Building a superpotential for a sum of two powers in two dimensions, one function at a time

In the continuum in two dimensions, H = −∇² + V(r) (ħ = 1, mass ½), with V(r) = r^(1/3) − 0.2/r. Bound the lowest level E with m = 0 and with |m| = 1 by factorizing H. Errors are relative to the kinetic energy.

Bounds are rounded outwards (lower ones down, upper ones up). Errors come from the printed numbers, unless stated otherwise.

For m = 0 and any φ(r), let A = d/dr − 1/(2r) + φ. On reduced radial functions H = A†A + L, where L = V + φ′ + φ/r − φ², so E ≥ inf L (Barta), as A†A ≥ 0. If the solution of Au = 0 has a finite norm and energy, it gives the upper bound ⟨L⟩. Maximizing inf L is a convex problem. Of 28 candidate terms, each step adds the one that does best and can be rounded and proved in interval arithmetic, with near ties going to the shorter formula. A few of the others, picked by rank, are compared with it, using unrounded and uncertified optima. The tables give each step's bounds, L at a few radii, and the time to round and prove the lower bound. Errors are measured from the middle of the node count's interval.

1. Alone, a constant leaves an error of 57%. Using 1/(5 + r) instead would make it 1.5 times as large, and using e^(−0.2r) instead would make it 1.6 times as large. With φ = 0.5, L = 0.3/r − 0.25 + r^(1/3) ≥ 1.048, tightest at r ≈ 0.93. Here u = √r exp(−0.5r).
2. Adding e^(−0.5r) removes 93% of the error. That gain would be 99% as large with 1/(2 + r), 89% with r e^(−0.04r²) and under 1% with 1/√r. With φ = 0.79 − 0.54e^(−0.5r), L = 0.59/r − 0.6241 + r^(1/3) − 0.54e^(−0.5r)/r + 1.1232e^(−0.5r) − 0.2916e^(−r) ≥ 1.204, tightest at r ≈ 2.3. Here u = √r exp(−0.79r − 1.08e^(−0.5r)).
3. Adding r e^(−2r) removes 68% of the error. That gain would be 69% as large with r/(0.25 + r²), 27% with r^(1/6) and under 1% with 1/√r. With φ = 0.8 − 0.593e^(−0.5r) + 0.114r e^(−2r), L = 0.6/r − 0.64 + r^(1/3) − 0.593e^(−0.5r)/r + 1.2453e^(−0.5r) − 0.351649e^(−r) + 0.228e^(−2r) − 0.4104r e^(−2r) + 0.135204r e^(−2.5r) − 0.012996r²e^(−4r) ≥ 1.212, tightest at r ≈ 0.83 and 2.2.

A validated node count gives 1.215739 < E < 1.215740, with a kinetic energy near 0.294.
step | lower | error | upper | error | L(0.1) | L(0.66) | L(1.5) | L(2.7) | L(5) | time
1 | 1.048 | 57% | 1.241 | 8.6% | 3.214 | 1.075 | 1.095 | 1.254 | 1.520 | 6 ms
2 | 1.204 | 4.0% | 1.21604 | 0.10% | 1.408 | 1.209 | 1.209 | 1.207 | 1.285 | 20 ms
3 | 1.212 | 1.3% | 1.21598 | 0.082% | 1.2133 | 1.2126 | 1.2131 | 1.2134 | 1.2800 | 50 ms

Refitting without one term multiplies the final unrounded error by 110 (a constant), 22 (e^(−0.5r)) and 3.0 (r e^(−2r)). At step 3 the dual optimum (uncertified), the lowest-energy distribution that these terms can't rule out, puts probabilities 0.041, 0.360 and 0.599 at r ≈ 0.126, 0.788 and 2.23. Its ⟨r⟩ ≈ 1.62 and ⟨V⟩ ≈ 0.925 compare with the true 1.66 and 0.921.

For |m| = 1, L = V + φ′ + 3φ/r − φ².

1. Alone, a constant leaves an error of 30%. Using 1/(10 + r) instead would make it 1.5 times as large, and using e^(−0.1r) instead would make it 1.6 times as large. With φ = 0.5, L = 1.3/r − 0.25 + r^(1/3) ≥ 1.623, tightest at r ≈ 2.8. Here u = r^(3/2) exp(−0.5r).
2. Adding 1/(5 + r) removes 97% of the error. That gain would be 99% as large with e^(−0.2r). With φ = 1.14 − 5.159/(5 + r), L = 3.22/r − 1.2996 + r^(1/3) − 15.477/(r(5 + r)) + 11.76252/(5 + r) − 21.456281/(5 + r)² ≥ 1.7049, tightest at r ≈ 1.1 and 4.0. Here u = r^(3/2) (5 + r)^(5.159) exp(−1.14r).
3. Adding r e^(−0.04r²) removes 70% of the error. That gain would be 90% as large with r/(25 + r²). With φ = 1.174 − 5.29/(5 + r) − 0.00792r e^(−0.04r²), L = 3.322/r − 1.378276 + r^(1/3) − 0.03168e^(−0.04r²) + 0.01859616r e^(−0.04r²) + 0.0006336r²e^(−0.04r²) − 15.87/(r(5 + r)) + 12.42092/(5 + r) − 0.0000627264r²e^(−0.08r²) − 0.0837936r e^(−0.04r²)/(5 + r) − 22.6941/(5 + r)² ≥ 1.7066, tightest at r ≈ 2.2 and 4.9.

A validated node count gives 1.70731517 < E < 1.70731518, with a kinetic energy near 0.284.
step | lower | error | upper | error | L(0.8) | L(2) | L(3.4) | L(5.1) | L(8) | time
1 | 1.623 | 30% | 1.727 | 6.9% | 2.303 | 1.660 | 1.636 | 1.726 | 1.913 | 6 ms
2 | 1.7049 | 0.85% | 1.707362 | 0.016% | 1.7084 | 1.7073 | 1.7055 | 1.7069 | 1.7319 | 30 ms
3 | 1.7066 | 0.25% | 1.7073222 | 0.0025% | 1.7219 | 1.70662 | 1.70669 | 1.70661 | 1.71372 | 60 ms

At step 3 the dual optimum (uncertified), the lowest-energy distribution that these terms can't rule out, puts probabilities 0.45 and 0.55 at r ≈ 1.9 and 4.9. Its ⟨r⟩ ≈ 3.55 and ⟨V⟩ ≈ 1.42 compare with the true 3.54 and 1.42.

These factorizations alone put the excitation energy between 0.4906 and 0.4954.